LiHe₃⁸⁺ as an even chain: a lower bound from the local energy, built term by term

An electron moves around these fixed nuclei, with positions (x, y, z) in bohr:
  1: charge 3 at (0, 0, −0.471)
  2: charge 2 at (0, 0, 0.029)
  3: charge 2 at (0, 0, 0.529)
  4: charge 2 at (0, 0, 1.029)
E is the ground-state energy. In atomic units, without the constant repulsion between the nuclei, H = −∇²/2 + V, where V is the sum over the nuclei of −(charge)/(distance from the nucleus). Write Δ for ∇².
A variational calculation with many Gaussians gives E ≈ −13.21 (computed). The task is to prove a lower bound without a basis set.

Terms that are alike share a coefficient, and are written as sums:
  Σ is over all the nuclei
  Σ_A is over nucleus 1
  Σ_B is over nucleus 2
  Σ_C is over nucleus 3
  Σ_D is over nucleus 4
  Σ_K is over the pair (1, 2), 0.50 apart
  Σ_L is over the pair (2, 3), 0.50 apart
  Σ_M is over the pair (3, 4), 0.50 apart
Inside a sum, a is the electron's distance from the first nucleus and b from the second. So |∇a| = 1 and Δa = 2/a, and c = ∇a·∇b is the cosine of the angle between the directions to the two nuclei. Also r² = x² + y² + z².

The local energy of φ = exp(−S) is
  W = Hφ/φ = V + ΔS/2 − |∇S|²/2.
For any state ψ, integration by parts gives ⟨ψ|H − W|ψ⟩ = ∫|∇ψ − ψ∇φ/φ|²/2 ≥ 0, so E ≥ inf W (Barta's inequality). Here S must be finite inside the region. It may have cusps, but no kink across a surface, which would add a delta function to W. W is concave in the coefficients of S, so optimizing them is a convex problem with one constraint for each configuration, and only a few constraints are active. Adding a multiple of f to S changes W at the rate Δf/2 − ∇S·∇f. It can raise the best bound by at most its coefficient times the sum of these rates, weighted by the active constraints' Lagrange multipliers. Limits are for ε → 0⁺. Where W diverges, the constraint is that its leading coefficient is not negative, and the rates are those of that coefficient. The rates use the printed coefficients. Multipliers and optimized values are only computed. The multipliers add up to 1, apart from those where W diverges, and negligible ones are left out. “Proved” means that W ≥ the bound was verified for all configurations by interval arithmetic on boxes, with 1/r as a coordinate far away, and with each pole bounded through its coefficient. Proved bounds are rounded down, and the gaps and their percentages come from the bounds and E as printed.

Start with S = α Σ_A(a) + β Σ_B(a) + γ Σ_C(a) + δ Σ_D(a), a product of orbitals on all the nuclei. W's poles at the nuclei must not be negative, so α ≥ 3, β ≥ 2, γ ≥ 2 and δ ≥ 2. But far away all the ∇a are parallel, so |∇S|² tends to at least 81, and the best bound is only −81/2. S needs each cusp only near its own nucleus.

Each new term comes from a scan of simple ones, with additive constants sized from the variational calculation. Every candidate in turn is added, with all the coefficients roughly optimized, and one is picked by how close its bound comes to the computed E, with a penalty for a long formula. The other candidates shown are sampled afterwards, favouring those that gain, but leaving out any that beat it or nearly tie. Pairs of the candidates shown are tried too, though some may be skipped. A pair is kept only if it looks clearly better than those tried that include the term picked and have no tiny coefficient. The search also tries dropping a term that it added earlier. These tries are reported only when they are adopted.

Round 1. About 300 candidates are tried for a term ηf, including these:
  f = Σ_B(ln(0.5 + a²)), Δf = Σ_B(6/(0.5 + a²) − 4a²/(0.5 + a²)²).
  f = Σ_M(ab/(0.1 + a + b)), Δf = Σ_M(2a/(b(0.1 + a + b)) + 2b/(a(0.1 + a + b)) + 2c/(0.1 + a + b) − 2a(2 + c)/(0.1 + a + b)² − 2b(2 + c)/(0.1 + a + b)² + 4ab(1 + c)/(0.1 + a + b)³).
  f = Σ_A(1/(0.05 + a²)), Δf = Σ_A(8a²/(0.05 + a²)³ − 6/(0.05 + a²)²).
  f = ln(Σ(exp(−3a))), for which, with m for the sum, ∇m = Σ((−3 exp(−3a))∇a), Δm = Σ((9 − 6/a) exp(−3a)) and Δf = Δm/m − |∇m|²/m².
With all the coefficients optimized again:
  f | best η | bound
  Σ_B(ln(0.5 + a²)) | no gain (meaning under about 1% of what is left to gain)
  Σ_M(ab/(0.1 + a + b)) | 4.5 | −28.4
  Σ_A(1/(0.05 + a²)) | no gain
  ln(Σ(exp(−3a))) | −0.98 | −13.6
Keep ln(Σ(exp(−3a))), so that S = α Σ_A(a) + β Σ_B(a) + γ Σ_C(a) + δ Σ_D(a) + η ln(Σ(exp(−3a))).
With η = −0.98, δ = 0.005, γ = 0.6, β = 0.1 and α = 0.89, E ≥ −13.61 is proved, which leaves a gap of 0.40 to the computed E.
At the optimum, the active constraints are:
  (1) (0.28, 0, 0.12), 0.29 from nucleus 2: multiplier 0.69
  (2) (0, 0, −0.66), 0.19 from nucleus 1: multiplier 0.19
  (3) (0.17, 0, 0.71), 0.25 from nucleus 3: multiplier 0.08
  (4) (0, 0, 0.14), 0.11 from nucleus 2: multiplier 0.04

Round 2. About 220 candidates are tried for a term ζf, including these:
  f = √(0.5 + r²), Δf = 3/√(0.5 + r²) − r²/((0.5 + r²)√(0.5 + r²)).
  f = Σ_D(√(0.5 + a²)), Δf = Σ_D(3/√(0.5 + a²) − a²/((0.5 + a²)√(0.5 + a²))).
  f = Σ_L(ln(a + b)), Δf = Σ_L(2/(a(a + b)) + 2/(b(a + b)) − 2(1 + c)/(a + b)²).
  f = ln(Σ_A(exp(−6a)) + Σ_B(exp(−6a)) + 0.03 Σ_C(exp(−6a)) + Σ_D(exp(−6a))).
  f = Σ_K(ln(a + b)), Δf = Σ_K(2/(a(a + b)) + 2/(b(a + b)) − 2(1 + c)/(a + b)²).
  f = Σ_K(1/(a² + b²)), Δf = Σ_K(−12/(a² + b²)² + 8a²/(a² + b²)³ + 8b²/(a² + b²)³ + 16abc/(a² + b²)³).
With all the coefficients optimized again:
  f | rates at (1), (2), (3), (4) | weighted sum | best ζ | bound
  √(0.5 + r²) | 0.73, −1.8, −0.54, 1.8 | 0.19 | 0.66 | −13.53
  Σ_D(√(0.5 + a²)) | 0.598, −3.60, 2.10, 2.26 | −0.013 | no gain
  Σ_L(ln(a + b)) | −0.55, −4.2, −2.0, 23 | −0.42 | no gain
  ln(Σ_A(exp(−6a)) + Σ_B(exp(−6a)) + 0.03 Σ_C(exp(−6a)) + Σ_D(exp(−6a))) | −0.84, −3.4, −9.3, −41 | −3.6 | −0.022 | −13.55
  Σ_K(ln(a + b)) | −1.4, −5.2, −1.9, 6.6 | −1.8 | −0.070 | −13.50
  Σ_K(1/(a² + b²)) | 15, 31, 2.8, 11 | 17 | 0.0013 | −13.57
Keep Σ_K(ln(a + b)), so that S = α Σ_A(a) + β Σ_B(a) + γ Σ_C(a) + δ Σ_D(a) + η ln(Σ(exp(−3a))) + ζ Σ_K(ln(a + b)).
With ζ = −0.07, η = −0.98, δ = 0.13, γ = 0.44, β = 0.22 and α = 0.972, E ≥ −13.51 is proved, which leaves a gap of 0.30.
At the optimum, the active constraints are:
  (1) (0.36, 0, 0.17), 0.39 from nucleus 2: multiplier 0.46
  (2) (0, 0, −0.74), 0.27 from nucleus 1: multiplier 0.22
  (3) (0, 0, −0.22), 0.25 from nuclei 1 and 2: multiplier 0.14
  (4) (0, 0, 0.17), 0.14 from nucleus 2: multiplier 0.09
  (5) (0, 0, 0.7), 0.17 from nucleus 3: multiplier 0.09

Round 3. About 220 candidates are tried for a term κf, including these:
  f = Σ_A(1/(0.5 + a²)), Δf = Σ_A(8a²/(0.5 + a²)³ − 6/(0.5 + a²)²).
  f = ln(Σ_A(exp(−6a)) + Σ_B(exp(−6a)) + Σ_C(exp(−6a)) + 5 Σ_D(exp(−6a))).
  f = ln(Σ_A(exp(−6a)) + Σ_B(exp(−6a)) + 1.5 Σ_C(exp(−6a)) + Σ_D(exp(−6a))).
  f = Σ_A(1/(0.05 + a²)).
With all the coefficients optimized again:
  f | rates at (1), (2), (3), (4), (5) | weighted sum | best κ | bound
  Σ_A(1/(0.5 + a²)) | 1.7, −0.11, −8.3, 0.68, 1.6 | −0.20 | −0.047 | −13.493
  ln(Σ_A(exp(−6a)) + Σ_B(exp(−6a)) + Σ_C(exp(−6a)) + 5 Σ_D(exp(−6a))) | 8.6, 5.8, −5.5, −17, −12 | 1.9 | 0.072 | −13.414
  ln(Σ_A(exp(−6a)) + Σ_B(exp(−6a)) + 1.5 Σ_C(exp(−6a)) + Σ_D(exp(−6a))) | 8.0, 5.8, −5.4, −16, −11 | 1.8 | 0.061 | −13.419
  Σ_A(1/(0.05 + a²)) | 9.9, 120, −67, 11, 3.2 | 23 | 0.0010 | −13.476
Keep ln(Σ_A(exp(−6a)) + Σ_B(exp(−6a)) + Σ_C(exp(−6a)) + 5 Σ_D(exp(−6a))), so that S = α Σ_A(a) + β Σ_B(a) + γ Σ_C(a) + δ Σ_D(a) + η ln(Σ(exp(−3a))) + ζ Σ_K(ln(a + b)) + κ ln(Σ_A(exp(−6a)) + Σ_B(exp(−6a)) + Σ_C(exp(−6a)) + 5 Σ_D(exp(−6a))).
With κ = 0.07, ζ = −0.12, η = −1.18, δ = 0.3, γ = 0.07, β = 0.36 and α = 0.96, E ≥ −13.43 is proved, which leaves a gap of 0.22.
At the optimum, the active constraints are:
  (1) (0.22, 0, 0.12), 0.24 from nucleus 2: multiplier 0.47
  (2) (0, 0, −0.82), 0.35 from nucleus 1: multiplier 0.22
  (3) (0.19, 0, 0.69), 0.25 from nucleus 3: multiplier 0.14
  (4) (0, 0, −0.33), 0.14 from nucleus 1: multiplier 0.1
  (5) (0.44, 0, −0.55), 0.45 from nucleus 1: multiplier 0.07

Round 4. About 200 candidates are tried for a term νf, including these:
  f = Σ_C(ln(0.2 + a²)), Δf = Σ_C(6/(0.2 + a²) − 4a²/(0.2 + a²)²).
  f = ln(Σ_A(exp(−2.5a)) + 0.03 Σ_B(exp(−2.5a)) + Σ_C(exp(−2.5a)) + Σ_D(exp(−2.5a))).
  f = Σ_M(ab/(0.1 + a + b)).
  f = z²/√(0.5 + r²), Δf = −7z²/((0.5 + r²)√(0.5 + r²)) + 3r²z²/((0.5 + r²)²√(0.5 + r²)) + 2/√(0.5 + r²).
  f = Σ_L((a − b)³), Δf = Σ_L(−6a²/b + 30a + 6b²/a − 30b − 12ac + 12bc).
  f = z²/(0.2 + r²)², Δf = 2/(0.2 + r²)² − 28z²/(0.2 + r²)³ + 24r²z²/(0.2 + r²)⁴.
  f = Σ_B(√(0.05 + a²)), Δf = Σ_B(3/√(0.05 + a²) − a²/((0.05 + a²)√(0.05 + a²))).
With all the coefficients optimized again:
  f | rates at (1), (2), (3), (4), (5) | weighted sum | best ν | bound
  Σ_C(ln(0.2 + a²)) | 3.2, −5.6, 4.1, 2.8, −4.1 | 0.84 | 0.055 | −13.388
  ln(Σ_A(exp(−2.5a)) + 0.03 Σ_B(exp(−2.5a)) + Σ_C(exp(−2.5a)) + Σ_D(exp(−2.5a))) | 0.013, 4.9, −2.4, −12, 5.1 | −0.095 | no gain
  Σ_M(ab/(0.1 + a + b)) | 0.68, −2.0, 0.059, 0.90, −1.2 | −0.11 | −0.43 | −13.390
  z²/√(0.5 + r²) | 1.0, −5.5, −2.0, 1.1, −1.3 | −1.0 | −0.055 | −13.387
  Σ_L((a − b)³) | −1.2, 0.33, −0.73, 1.2, −0.11 | −0.48 | −0.093 | −13.381
  z²/(0.2 + r²)² | 5.5, 1.9, −1.2, −24, 2.3 | 0.60 | no gain
  Σ_B(√(0.05 + a²)) | 1.8, −3.3, −0.79, 3.3, −2.3 | 0.18 | 0.087 | −13.403
Keep Σ_L((a − b)³), so that S = α Σ_A(a) + β Σ_B(a) + γ Σ_C(a) + δ Σ_D(a) + η ln(Σ(exp(−3a))) + ζ Σ_K(ln(a + b)) + κ ln(Σ_A(exp(−6a)) + Σ_B(exp(−6a)) + Σ_C(exp(−6a)) + 5 Σ_D(exp(−6a))) + ν Σ_L((a − b)³).
With ν = −0.09, κ = 0.08, ζ = −0.1, η = −1.2, δ = 0.31, γ = 0.04, β = 0.33 and α = 0.946, E ≥ −13.387 is proved, which leaves a gap of 0.18.
At the optimum, the active constraints with the largest multipliers are:
  (1) (0.2, 0, 0.13), 0.22 from nucleus 2: multiplier 0.328
  (2) (0.3, 0, 0.46), 0.31 from nucleus 3: multiplier 0.23
  (3) (0, 0, −0.78), 0.31 from nucleus 1: multiplier 0.22
  (4) (0.33, 0, 0.63), 0.35 from nucleus 3: multiplier 0.12

Round 5. About 190 candidates are tried for a term τf, including these:
  f = Σ_C(1/(0.5 + a²)), Δf = Σ_C(8a²/(0.5 + a²)³ − 6/(0.5 + a²)²).
  f = Σ_L(a/(a + b)), Δf = Σ_L(2/(a(a + b)) − 2(2 + c)/(a + b)² − 2a/(b(a + b)²) + 4a(1 + c)/(a + b)³).
  f = ln(Σ_A(exp(−6a)) + Σ_B(exp(−6a)) + Σ_C(exp(−6a)) + 0.03 Σ_D(exp(−6a))).
  f = Σ_L((a − b)⁴), Δf = Σ_L(8(a − b)³/a − 8(a − b)³/b + 24(1 − c)(a − b)²).
  f = ln(Σ(1/(1 + a)⁴)), for which, with m for the sum, ∇m = Σ((−4/(1 + a)⁵)∇a), Δm = Σ(20/(1 + a)⁶ − 8/(a(1 + a)⁵)) and Δf = Δm/m − |∇m|²/m².
With all the coefficients optimized again:
  f | best τ | bound
  Σ_C(1/(0.5 + a²)) | −0.044 | −13.347
  Σ_L(a/(a + b)) | 0.044 | −13.378
  ln(Σ_A(exp(−6a)) + Σ_B(exp(−6a)) + Σ_C(exp(−6a)) + 0.03 Σ_D(exp(−6a))) | −0.021 | −13.374
  Σ_L((a − b)⁴) | 0.050 | −13.377
  ln(Σ(1/(1 + a)⁴)) | 0.083 | −13.334
Keep ln(Σ(1/(1 + a)⁴)), so that S = α Σ_A(a) + β Σ_B(a) + γ Σ_C(a) + δ Σ_D(a) + η ln(Σ(exp(−3a))) + ζ Σ_K(ln(a + b)) + κ ln(Σ_A(exp(−6a)) + Σ_B(exp(−6a)) + Σ_C(exp(−6a)) + 5 Σ_D(exp(−6a))) + ν Σ_L((a − b)³) + τ ln(Σ(1/(1 + a)⁴)).
With τ = 0.083, ν = −0.09, κ = 0.06, ζ = −0.08, η = −1.214, δ = 0.284, γ = 0.085, β = 0.345 and α = 0.924, E ≥ −13.337 is proved, which leaves a gap of 0.13.
At the optimum, the active constraints with the largest multipliers, apart from those where W diverges, are:
  (1) (0.32, 0, 0.47), 0.33 from nucleus 3: multiplier 0.3
  (2) (0.44, 0, −0.47), 0.44 from nucleus 1: multiplier 0.24
  (3) (0.16, 0, 0.16), 0.21 from nucleus 2: multiplier 0.23
  (4) (0.43, 0, 0.08), 0.43 from nucleus 2: multiplier 0.11

Round 6. About 180 candidates are tried for a term ξf, including these:
  f = Σ_L(ab/(1 + a + b)), Δf = Σ_L(2a/(b(1 + a + b)) + 2b/(a(1 + a + b)) + 2c/(1 + a + b) − 2a(2 + c)/(1 + a + b)² − 2b(2 + c)/(1 + a + b)² + 4ab(1 + c)/(1 + a + b)³).
  f = Σ_M((a − b)²/(a + b)²), Δf = Σ_M(4(a − b)/(a(a + b)²) − 4(a − b)/(b(a + b)²) + 4(1 − c)/(a + b)² − 4(a − b)²/(a(a + b)³) − 4(a − b)²/(b(a + b)³) + 12(1 + c)(a − b)²/(a + b)⁴).
  f = ln(Σ_A(exp(−3a)) + Σ_B(exp(−3a)) + 5 Σ_C(exp(−3a)) + Σ_D(exp(−3a))).
  f = Σ_K((a − b)²), Δf = Σ_K(12 − 4a/b − 4b/a − 4c).
  f = ln(Σ_A(exp(−2.5a)) + Σ_B(exp(−2.5a)) + Σ_C(exp(−2.5a)) + 0.2 Σ_D(exp(−2.5a))).
With all the coefficients optimized again:
  f | best ξ | bound
  Σ_L(ab/(1 + a + b)) | −0.055 | −13.332
  Σ_M((a − b)²/(a + b)²) | 0.013 | −13.327
  ln(Σ_A(exp(−3a)) + Σ_B(exp(−3a)) + 5 Σ_C(exp(−3a)) + Σ_D(exp(−3a))) | −0.015 | −13.333
  Σ_K((a − b)²) | −0.040 | −13.322
  ln(Σ_A(exp(−2.5a)) + Σ_B(exp(−2.5a)) + Σ_C(exp(−2.5a)) + 0.2 Σ_D(exp(−2.5a))) | −0.54 | −13.303
Keep ln(Σ_A(exp(−2.5a)) + Σ_B(exp(−2.5a)) + Σ_C(exp(−2.5a)) + 0.2 Σ_D(exp(−2.5a))), so that S = α Σ_A(a) + β Σ_B(a) + γ Σ_C(a) + δ Σ_D(a) + η ln(Σ(exp(−3a))) + ζ Σ_K(ln(a + b)) + κ ln(Σ_A(exp(−6a)) + Σ_B(exp(−6a)) + Σ_C(exp(−6a)) + 5 Σ_D(exp(−6a))) + ν Σ_L((a − b)³) + τ ln(Σ(1/(1 + a)⁴)) + ξ ln(Σ_A(exp(−2.5a)) + Σ_B(exp(−2.5a)) + Σ_C(exp(−2.5a)) + 0.2 Σ_D(exp(−2.5a))).
With ξ = −0.5, τ = 0.1, ν = −0.106, κ = 0.05, ζ = −0.07, η = −0.848, δ = 0.35, γ = −0.031, β = 0.277 and α = 0.845, E ≥ −13.308 is proved, which leaves a gap of 0.098.

In all, S = 0.845 Σ_A(a) + 0.277 Σ_B(a) − 0.031 Σ_C(a) + 0.35 Σ_D(a) − 0.848 ln(Σ(exp(−3a))) − 0.07 Σ_K(ln(a + b)) + 0.05 ln(Σ_A(exp(−6a)) + Σ_B(exp(−6a)) + Σ_C(exp(−6a)) + 5 Σ_D(exp(−6a))) − 0.106 Σ_L((a − b)³) + 0.1 ln(Σ(1/(1 + a)⁴)) − 0.5 ln(Σ_A(exp(−2.5a)) + Σ_B(exp(−2.5a)) + Σ_C(exp(−2.5a)) + 0.2 Σ_D(exp(−2.5a)))
gives E ≥ −13.308. The gap is 0.74% of the binding energy, −E.